Bounds on ground-state correlations in the t–J model on the zigzag ladder at n = 4/5

Spin-½ electrons move on an infinite one-dimensional lattice, and the operators c are projected so that no site is doubly occupied. The bonds are of two types:
  α (first neighbours): j–(j+1), with t = 1, J = 0.3
  β (second neighbours): j–(j+2), with t = −0.5, J = 0.07
Each site has four bonds.

  H = Σ_bonds [−t T_ij + J(S_i·S_j − (1/4) n_i n_j)],

with T_ij = Σ_σ (c†_iσ c_jσ + h.c.), n_i = n_i↑ + n_i↓ and S_i the spin at i. There are n = 4/5 electrons per site, and e is the ground-state energy per site. What can be proved about ⟨n_0 n_2⟩ and ⟨T_01⟩ and about other local means, in any ground state averaged over the translations and point symmetries of H?

Bounds and proved ranges are rounded outwards (lower ends down, upper ends up), and a tiny safety margin can shift even round values. Percentages and ratios come from the printed numbers.

Averaging also over spin rotations changes none of the means bounded here. The state's expectation values (moments) have the given density, and obey four more kinds of constraint. Minimizing and maximizing a mean over all symmetric moments that do so is a semidefinite program, whose dual certifies the range.

Positivity: ⟨O†O⟩ ≥ 0 for every O on one bond, and for all linear combinations of the following. Operators are taken from windows: those of radius 0 to 4, counted in bonds, around the sites 0 1 hold 2, 6, 10, 14 and 18 sites. The largest supplies c_i. That of radius 1 supplies S_i; n_i; c†_i c_j; c_i c_j; ñ_i c_j; S_i c_j; S_i S_j; S_i c_l; ñ_i c_l. Here a pair i, j is a bond; l is two bonds from i; ñ_i = n_i − 2/3. Adjoints and all spin components are included. Positivity is also imposed for all O on the sites 0 1 2 3 4. These involve 540 moments and give e ≥ −0.5747.

Energy: a ground state lies below every trial state. Uncorrelated sites, filled at random, have energy −0.0592. A Fermi sea with one fixed spin direction on each site (a net spin of 0.40 per site) gives e ≤ −0.5255. Matrix-product states of bond dimension 16, 40 and 100 give e ≤ −0.5378, −0.5387 and −0.5389. So the moments' energy is held below −0.5389.

Stationarity: ⟨[H, O]⟩ = 0 for every number-conserving O. A search among O of low degree gave eight independent equations with no new moments, raising the bound to −0.5746.

Stability: the state is a ground state of H − μN for some chemical potential μ, so ⟨O†[H − μN, O]⟩ ≥ 0. This is imposed for linear combinations of one-site operators from the window of radius 1. Since μ is unknown, they have to conserve N. For Hermitian O it is the sum rule ⟨[O, [H, O]]⟩ ≥ 0:
  O = n_0 gives 2⟨T_01⟩ − ⟨T_02⟩ ≥ 0;
  O = Sᶻ_0 gives 0.5⟨T_01⟩ − 0.4⟨S_0·S_1⟩ − 0.25⟨T_02⟩ − (7/75)⟨S_0·S_2⟩ ≥ 0.

The table has the proved ranges as constraints are added, and then as some are weakened again.
constraints | ⟨n_0 n_2⟩ | ⟨T_01⟩ | seconds
single bonds and energy | 0.5999 to 0.8001 | 0.066 to 0.401 | <0.1
positivity and energy | 0.5999 to 0.6501 | 0.258 to 0.390 | 4
+ stationarity | 0.5999 to 0.6459 | 0.265 to 0.389 | 4
+ stability | 0.5999 to 0.6459 | 0.265 to 0.389 | 3
all four, with the mean-field ceiling −0.5255 | 0.5999 to 0.6535 | 0.243 to 0.390 | 3
no energy ceiling | 0.5999 to 0.8001 | −0.032 to 0.390 | 3
no energy ceiling and no stability | 0.5999 to 0.8001 | −0.390 to 0.390 | 2
For ⟨n_0 n_2⟩, stationarity narrows the range by 8.4%. With no ceiling it is 4.4 times as wide. For ⟨T_01⟩, stationarity narrows the range by 6.1%. With no ceiling it is 3.4 times as wide, and there stability cuts 46% of the range.

With all constraints, the proved ranges are these, beside uncertified values.
mean | bonds apart | proved range | best trial state | mean field
⟨T_01⟩ | 1 | 0.265 to 0.389 | 0.341 | 0.374
⟨T_02⟩ | 1 | −0.353 to −0.131 | −0.237 | −0.303
⟨T_04⟩ | 2 | −0.267 to 0.313 | −0.005 | −0.094
⟨T_03⟩ | 2 | −0.274 to 0.259 | −0.034 | 0.202
⟨T_05⟩ | 3 | −0.378 to 0.315 | −0.011 | 0.000
⟨S_0·S_1⟩ | 1 | −0.223 to 0.148 | −0.081 | 0.151
⟨S_0·S_2⟩ | 1 | −0.290 to 0.159 | 0.010 | 0.154
⟨S_0·S_4⟩ | 2 | −0.480 to 0.170 | −0.056 | 0.159
⟨S_0·S_3⟩ | 2 | −0.397 to 0.163 | −0.100 | 0.157
⟨S_0·S_5⟩ | 3 | −0.554 to 0.250 | −0.026 | 0.160
⟨n_0 n_2⟩ | 1 | 0.5999 to 0.6459 | 0.6150 | 0.6171
⟨n_0 n_1⟩ | 1 | 0.599 to 0.625 | 0.605 | 0.605
⟨n_0 n_4⟩ | 2 | 0.599 to 0.694 | 0.638 | 0.638
⟨n_0 n_3⟩ | 2 | 0.599 to 0.669 | 0.629 | 0.630
⟨n_0 n_5⟩ | 3 | 0.542 to 0.736 | 0.641 | 0.640

The sign of the spin correlation is left open for ⟨S_0·S_1⟩, ⟨S_0·S_2⟩, ⟨S_0·S_4⟩, ⟨S_0·S_3⟩ and ⟨S_0·S_5⟩. The ranges exclude the mean-field value of ⟨S_0·S_1⟩. The energy itself is known to 7.4% of the 0.4797 gained over the uncorrelated sites: −0.5746 ≤ e ≤ −0.5389.